CN¹²⁺ at a bond length of 0.6, lowest π state: bounding the electron's mean position along the axis from both sides by a moment bootstrap

An electron moves around two fixed nuclei on the z axis: A, of charge 7, at z = −0.3, and B, of charge 6, at z = 0.3. Its distances are a from A and b from B. E is the lowest level with angular momentum 1 about the z axis. In atomic units, without the constant Coulomb energy between A and B,
  H = −∇²/2 + V, with V = −7/a − 6/b.
Take it as known from a trial state that E ≤ −15.00351. The trial state's other means are not bounds, however. The task is to bound the electron's mean position along the axis in the exact state, without a basis set.

Use the prolate spheroidal coordinates λ = 5(a + b)/3 and μ = 5(a − b)/3, and let p = λ² − μ², so that λ ≥ 1, −1 ≤ μ ≤ 1 and V = 10μ/(3p) − 130λ/(3p). The lowest state is unique and has no nodes beyond those that its symmetry forces, so it is χ times a function of λ and μ, where χ = x + iy. As ∇²χ = 0, ∇²(χf) = χΔf, where Δf = ∇²f + 2∇χ·∇f/χ. Then
  |∇λ|² = 100(λ² − 1)/(9p), |∇μ|² = 100(1 − μ²)/(9p), ∇λ·∇μ = 0, Δλ = 400λ/(9p), Δμ = −400μ/(9p).
The quantity to bound is the mean of O = 3λμ/10. In the trial state, which comes from a large variational calculation, this mean is about −0.0472 (computed).

Let ψ be the lowest state, ⟨X⟩ the mean of X with weight |ψ|², and g = ∇ ln(ψ/χ). For any function f, ⟨f(H − E)⟩ = 0, which after integrating by parts reads
  ⟨f|g|²/2 + f(V − E) − Δf/4⟩ = 0.
For any vector field Y, integrating by parts gives
  ⟨Y·g + div Y/2⟩ = 0,
where div includes the weight |χ|², so that div(h∇v) = ∇h·∇v + hΔv. Here Y and ∇f must stay bounded near the charges, have no jumps, and grow at most like a power, so that no boundary term is left. The bootstrap keeps a few of these identities, forgets that they come from a wave function, and allows any probability distribution of the configuration and of g that satisfies them. The bound is the most extreme mean of any allowed distribution. An identity that this distribution already satisfies can't improve it alone. One that it violates may not either, if other distributions tie with it. To prove a bound, add the identities with multipliers, so that f and Y become sums. Completing the square in g gives
  ⟨f(V − E) − Δf/4 + div Y/2 − |Y|²/(2f)⟩ ≤ 0, provided that f ≥ 0.
As f ≥ 0, this stays true with E raised to −15.00351. Call the function in these brackets U. Then if O + U ≥ C everywhere, ⟨O⟩ ≥ C, and if O − U ≤ C everywhere, ⟨O⟩ ≤ C. “Proved” means that this was verified rigorously for all configurations by Bernstein subdivision. Proved bounds are rounded outwards. Limits are for ε → 0⁺, and a vanishing probability can still add to a mean that is large there. The distributions are rounded, so they meet even the kept identities only to within about 3% of their terms.

Each round scans a list of 26 simple identities for single additions, taking each f with its matching Y. It also looks for groups, by adding all the identities up to some degree and, if they gain, dropping the least useful in turn. It sets aside additions that gain too little, are numerically doubtful, or would bring more than 6 new identities or 14 in all. Of the rest it keeps the one with the largest estimate of ln(old gap/new gap)/(n + 1), even if another has a better bound. Here n is the number of identities added, and the gap is to the trial state's mean of O. Any other additions shown are picked afterwards, and only if their bounds are worse and don't nearly tie. The tests on the distributions also come afterwards, and play no part in the choice.

First the lower bound. Start with (1) and (2):
  (1) f = 1: ⟨|g|²⟩/2 + 10⟨μ/p⟩/3 − 130⟨λ/p⟩/3 − E = 0.
  (2) Y = ∇λ: ⟨∇λ·g⟩ + 200⟨λ/p⟩/9 = 0.
No bound is found with these alone, so the search first adds (3):
  (3) f = λ: ⟨λ|g|²⟩/2 − 100⟨λ/p⟩/9 − 130⟨λ²/p⟩/3 + 10⟨λμ/p⟩/3 − E⟨λ⟩ = 0.
With f = 0.021λ − 0.01 and Y = 0.04∇λ, ⟨O⟩ ≥ −0.93 is proved.
The allowed distribution with the smallest ⟨O⟩ is about this one (computed), which no wave function has:
  probability 0.38 at λ = 1.88, μ = −1 (on the axis, 0.26 from A), with g = −1.36∇λ
  probability 0.34 at λ = 4, μ = −1 (on the axis, 0.90 from A), with g = −0.541∇λ
  probability 0.28 at λ = 3.44, μ = −1 (on the axis, 0.73 from A), with g = −0.643∇λ

Round 1. Some of the candidate identities, tested on this distribution with E = −15.00351:
  (4) f = λμ²: ⟨λμ²|g|²⟩/2 − 50⟨λ/p⟩/9 + 50⟨λμ²/p⟩/3 − 130⟨λ²μ²/p⟩/3 + 10⟨λμ³/p⟩/3 − E⟨λμ²⟩ = 0.
    Here the left side is 11.8 − 2.6 + 7.7 − 51.9 − 1.5 + 45.6 ≈ 9.1.
  (5) Y = λμ²∇λ: ⟨λμ²∇λ·g⟩ + 250⟨λ²μ²/p⟩/9 − 50⟨μ²/p⟩/9 = 0.
    Here the left side is −25.9 + 33.3 − 1.1 ≈ 6.3.
  (6) Y = λ∇λ: ⟨λ∇λ·g⟩ + 250⟨λ²/p⟩/9 − 50⟨1/p⟩/9 = 0.
    Here the left side is −25.9 + 33.3 − 1.1 ≈ 6.3.
  (7) Y = ∇μ: ⟨∇μ·g⟩ − 200⟨μ/p⟩/9 = 0.
    Here the left side is 0 + 4.41 ≈ 4.41.
  (8) f = μ²: ⟨μ²|g|²⟩/2 − 50⟨1/p⟩/9 + 250⟨μ²/p⟩/9 − 130⟨λμ²/p⟩/3 + 10⟨μ³/p⟩/3 − E⟨μ²⟩ = 0.
    Here the left side is 5.1 − 1.1 + 5.5 − 20.0 − 0.7 + 15.0 ≈ 3.8.
  (9) Y = μ²∇λ: ⟨μ²∇λ·g⟩ + 200⟨λμ²/p⟩/9 = 0.
    Here the left side is −9.8 + 10.3 ≈ 0.5.
Adding identities to those kept so far would give (computed):
  (4) and (5): ⟨O⟩ ≥ −0.33
  (6): ⟨O⟩ ≥ −0.85
  (7): ⟨O⟩ ≥ −0.86
  (8) and (9): ⟨O⟩ ≥ −0.52
Keep (4) and (5). Leaving one of them out would give, for example (computed):
  (4) alone: ⟨O⟩ ≥ −0.76
  (5) alone: ⟨O⟩ ≥ −0.85
With f = −0.004 + 0.006λ + 0.074λμ² and Y = (0.017 + 0.11λμ²)∇λ, ⟨O⟩ ≥ −0.35 is proved.
The allowed distribution with the smallest ⟨O⟩ is about this one (computed), which no wave function has:
  probability 0.595 at λ = 1.52, μ = −0.15 (0.41 from A), with g = −2.71∇λ
  probability 0.31 at λ = 2.64, μ = −1 (on the axis, 0.49 from A), with g = −1.48∇λ
  probability 0.095 at λ = 3, μ = −0.54 (0.74 from A), with g = −1.44∇λ
  probability 0.36ε at λ = 1, μ = ε − 1 (at A), with g = −1.67∇λ

Round 2. Some of the candidate identities, tested on this distribution with E = −15.00351:
  (10) f = μ: ⟨μ|g|²⟩/2 + 100⟨μ/p⟩/9 − 130⟨λμ/p⟩/3 + 10⟨μ²/p⟩/3 − E⟨μ⟩ = 0.
    Here the left side is −6.4 − 3.1 + 17.1 + 0.8 − 6.8 ≈ 1.6.
  (11) Y = μ∇λ: ⟨μ∇λ·g⟩ + 200⟨λμ/p⟩/9 = 0.
    Here the left side is 7.39 − 8.76 ≈ −1.37.
  (12) Y = μ∇μ: ⟨μ∇μ·g⟩ + 50⟨1/p⟩/9 − 250⟨μ²/p⟩/9 = 0.
    Here the left side is 0 + 2.79 − 6.69 ≈ −3.90.
  (6) as above.
    Here the left side is −33.2 + 34.5 − 2.8 ≈ −1.5.
  (13) Y = λ∇μ: ⟨λ∇μ·g⟩ − 200⟨λμ/p⟩/9 = 0.
    Here the left side is 0 + 8.76 ≈ 8.76.
Adding identities to those kept so far would give (computed):
  (6), (10), (11), (12) and (13): ⟨O⟩ ≥ −0.137
  (12): ⟨O⟩ ≥ −0.314
  (11): ⟨O⟩ ≥ −0.327
Keep (6), (10), (11), (12) and (13). Leaving one of them out would give, for example (computed):
  (10), (11), (12) and (13) alone: ⟨O⟩ ≥ −0.194
  (6), (10), (11) and (12) alone: ⟨O⟩ ≥ −0.234
With f = 0.099 + 0.0636λ − 0.065μ + 0.006λμ² and Y = (0.18 + 0.1λ − 0.05μ − 0.007λμ²)∇λ + (0.05λ − 0.13μ)∇μ, ⟨O⟩ ≥ −0.141 is proved.
The allowed distribution with the smallest ⟨O⟩ is about this one (computed), which no wave function has:
  probability 0.592 at λ = 1.84, μ = −0.4 (0.43 from A), with g = −1.57∇λ − 0.591∇μ
  probability 0.34 at λ = 1.68, μ = 0.41 (0.38 from B), with g = −1.8∇λ − 0.17∇μ
  probability 0.068 at λ = 1.85, μ = −1 (on the axis, 0.26 from A), with g = −1.37∇λ − 0.76∇μ
  probability 0.24ε at λ = 1/ε + 1, μ = −0.53 (far away, on the side of A), with g = −1.5∇λ − 0.766∇μ

Round 3. Some of the candidate identities, tested on this distribution with E = −15.00351:
  (14) Y = μ²∇μ: ⟨μ²∇μ·g⟩ + 100⟨μ/p⟩/9 − 100⟨μ³/p⟩/3 = 0.
    Here the left side is −0.20 − 0.54 + 1.03 ≈ 0.29.
  (7) as above.
    Here the left side is −1.21 + 1.09 ≈ −0.12.
  (15) f = λ²: ⟨λ²|g|²⟩/2 + 50⟨1/p⟩/9 − 250⟨λ²/p⟩/9 − 130⟨λ³/p⟩/3 + 10⟨λ²μ/p⟩/3 − E⟨λ²⟩ = 0.
    Here the left side tends to +∞.
  (16) Y = λ²∇λ: ⟨λ²∇λ·g⟩ + 100⟨λ³/p⟩/3 − 100⟨λ/p⟩/9 = 0.
    Here the left side tends to −∞.
Adding identities to those kept so far would give (computed):
  (14): ⟨O⟩ ≥ −0.133
  (7): ⟨O⟩ ≥ −0.130
  (15) and (16): ⟨O⟩ ≥ −0.098
Keep (15) and (16). With f = 0.3104 + 0.038λ − 0.108μ + 0.002λ² + 0.002λμ² and Y = (0.433 + 0.1λ − 0.11μ − 0.003λ² − 0.004λμ²)∇λ + (0.06λ − 0.24μ)∇μ, ⟨O⟩ ≥ −0.1 is proved.

Round 4. Adding identities to those kept so far would give (computed):
  (8) and (9): ⟨O⟩ ≥ −0.091
  (14): ⟨O⟩ ≥ −0.081
  (7): ⟨O⟩ ≥ −0.083
Keep (14). With f = 0.358 + 0.0114λ − 0.193μ + 0.002λ² + 0.0154λμ² and Y = (0.49 + 0.06λ − 0.23μ − 0.003λ² + 0.023λμ²)∇λ + (0.04λ − 0.23μ + 0.06μ²)∇μ, ⟨O⟩ ≥ −0.083 is proved.

Now the upper bound. Start with (1) and (2).
No bound is found with these alone, so the search first adds (3).
With f = 0.02λ − 0.001 and Y = 0.05∇λ, ⟨O⟩ ≤ 0.88 is proved.
The allowed distribution with the largest ⟨O⟩ is about this one (computed), which no wave function has:
  probability 0.71 at λ = 2.06, μ = 1 (on the axis, 0.32 from B), with g = −1.24∇λ
  probability 0.29 at λ = 4.8, μ = 1 (on the axis, 1.1 from B), with g = −0.526∇λ

Round 1. Some of the candidate identities, tested on this distribution with E = −15.00351:
  (12) as above.
    Here the left side is 0 + 1.29 − 6.45 ≈ −5.16.
  (8) as above.
    Here the left side is 6.5 − 1.3 + 6.4 − 22.3 + 0.8 + 15.0 ≈ 5.1.
  (9) as above.
    Here the left side is −11.5 + 11.4 ≈ −0.1.
  (11) as above.
    Here the left side is −11.5 + 11.4 ≈ −0.1.
  (7) as above.
    Here the left side is 0 − 5.16 ≈ −5.16.
  (17) f = λμ: ⟨λμ|g|²⟩/2 + 10⟨λμ²/p⟩/3 − 130⟨λ²μ/p⟩/3 − E⟨λμ⟩ = 0.
    Here the left side is 14.6 + 1.7 − 53.4 + 42.8 ≈ 5.7.
  (18) Y = λμ∇λ: ⟨λμ∇λ·g⟩ + 250⟨λ²μ/p⟩/9 − 50⟨μ/p⟩/9 = 0.
    Here the left side is −28.3 + 34.2 − 1.3 ≈ 4.6.
Adding identities to those kept so far would give (computed):
  (12): ⟨O⟩ ≤ 0.30
  (8) and (9): ⟨O⟩ ≤ 0.36
  (11): no gain (meaning under about 1% of what is left to gain)
  (7): ⟨O⟩ ≤ 0.82
  (17) and (18): ⟨O⟩ ≤ 0.75
Keep (12). With f = 0.43 + 0.02λ and Y = 0.7∇λ − 0.3μ∇μ, ⟨O⟩ ≤ 0.31 is proved.
The allowed distribution with the largest ⟨O⟩ is about this one (computed), which no wave function has:
  probability 0.79 at λ = 2.04, μ = 0.51 (0.46 from B), with g = −1.49∇λ + 0.32∇μ
  probability 0.21 at λ = 1.49, μ = −0.49 (0.30 from A), with g = −1.52∇λ − 0.32∇μ
  probability 0.34ε at λ = 1/ε + 1, μ = 1 (far away, on the axis, on the side of B), with g = 0

Round 2. Some of the candidate identities, tested on this distribution with E = −15.00351:
  (6) as above.
    Here the left side is −24.9 + 29.9 − 1.7 ≈ 3.3.
  (7) as above.
    Here the left side is 0.25 − 1.14 ≈ −0.89.
  (13) as above.
    Here the left side is 0.66 − 2.96 ≈ −2.30.
  (10) as above.
    Here the left side is 3.23 + 0.57 − 5.77 + 0.26 + 4.50 ≈ 2.79.
Adding identities to those kept so far would give (computed):
  (7): ⟨O⟩ ≤ 0.28
  (13): ⟨O⟩ ≤ 0.26
  (6) and (10): ⟨O⟩ ≤ 0.12
Keep (6) and (10). Leaving one of them out would give, for example (computed):
  (6) alone: ⟨O⟩ ≤ 0.28
  (10) alone: ⟨O⟩ ≤ 0.22
With f = 0.165 + 0.09λ + 0.043μ and Y = (0.3 + 0.13λ)∇λ − 0.2μ∇μ, ⟨O⟩ ≤ 0.13 is proved.
The allowed distribution with the largest ⟨O⟩ is about this one (computed), which no wave function has:
  probability 0.546 at λ = 1.71, μ = 0.4 (0.39 from B), with g = −1.55∇λ + 0.24∇μ
  probability 0.38 at λ = 1.84, μ = −0.52 (0.40 from A), with g = −1.75∇λ − 0.34∇μ
  probability 0.074 at λ = 2.5, μ = 1 (on the axis, 0.45 from B), with g = −1.44∇λ + 0.462∇μ
  probability 0.23ε at λ = 1/ε + 1, μ = 1 (far away, on the axis, on the side of B), with g = −1.44∇λ

Round 3. Some of the candidate identities, tested on this distribution with E = −15.00351:
  (17) as above.
    Here the left side is 3.50 + 0.50 − 4.52 + 6.37 ≈ 5.85.
  (18) as above.
    Here the left side is −5.70 + 2.90 − 0.16 ≈ −2.96.
  (15) as above.
    Here the left side tends to +∞.
  (16) as above.
    Here the left side tends to −∞.
  (7) as above.
    Here the left side is 0.106 − 0.659 ≈ −0.553.
  (13) as above.
    Here the left side is 0.14 − 1.19 ≈ −1.05.
Adding identities to those kept so far would give (computed):
  (17) and (18): ⟨O⟩ ≤ 0.063
  (15) and (16): ⟨O⟩ ≤ 0.019
  (7): ⟨O⟩ ≤ 0.119
  (13): ⟨O⟩ ≤ 0.117
Keep (15) and (16). Leaving one of them out would give, for example (computed):
  (15) alone: ⟨O⟩ ≤ 0.021
With f = 0.532 − 0.105λ + 0.054μ + 0.02λ² and Y = (0.67 − 0.08λ + 0.02λ²)∇λ − 0.242μ∇μ, ⟨O⟩ ≤ 0.022 is proved.
The allowed distribution with the largest ⟨O⟩ is about this one (computed), which no wave function has:
  probability 0.32 at λ = 1.52, μ = −0.37 (0.35 from A), with g = −1.49∇λ − 0.22∇μ
  probability 0.31 at λ = 2.44, μ = −0.51 (0.58 from A), with g = −1.62∇λ − 0.34∇μ
  probability 0.19 at λ = 1.52, μ = 0.56 (0.29 from B), with g = −1.32∇λ + 0.3∇μ
  probability 0.18 at λ = 3.3, μ = 0.8 (0.75 from B), with g = −1.4∇λ + 0.434∇μ

Round 4. Some of the candidate identities, tested on this distribution with E = −15.00351:
  (7) as above.
    Here the left side is −0.215 + 0.331 ≈ 0.116.
  (11) as above.
    Here the left side is 0.472 − 0.516 ≈ −0.044.
  (13) as above.
    Here the left side is −0.412 + 0.516 ≈ 0.104.
  (14) as above.
    Here the left side is 0.006 − 0.166 − 0.367 ≈ −0.527.
  (18) as above.
    Here the left side is −0.851 − 0.419 + 0.083 ≈ −1.187.
  (17) as above.
    Here the left side is −0.22 + 0.49 + 0.65 + 1.07 ≈ 1.99.
  (19) Y = λμ∇μ: ⟨λμ∇μ·g⟩ + 50⟨λ/p⟩/9 − 250⟨λμ²/p⟩/9 = 0.
    Here the left side is 0.63 + 3.11 − 4.10 ≈ −0.36.
Adding identities to those kept so far would give (computed):
  (7), (11), (13), (14), (17) and (18): ⟨O⟩ ≤ −0.025
  (19): ⟨O⟩ ≤ 0.015
  (11): no gain
  (7): ⟨O⟩ ≤ 0.018
Keep (7), (11), (13), (14), (17) and (18). Leaving one of them out would give, for example (computed):
  (7), (11), (13), (14) and (18) alone: ⟨O⟩ ≤ −0.006
  (7), (11), (13), (14) and (17) alone: ⟨O⟩ ≤ −0.007
With f = 0.3906 − 0.0206λ + 0.075μ + 0.006λ² + 0.065λμ and Y = (0.514 + 0.02λ + 0.11μ + 0.002λ² + 0.09λμ)∇λ + (0.13 − 0.04λ − 0.19μ − 0.086μ²)∇μ, ⟨O⟩ ≤ −0.023 is proved.

Together, −0.083 ≤ ⟨O⟩ ≤ −0.023.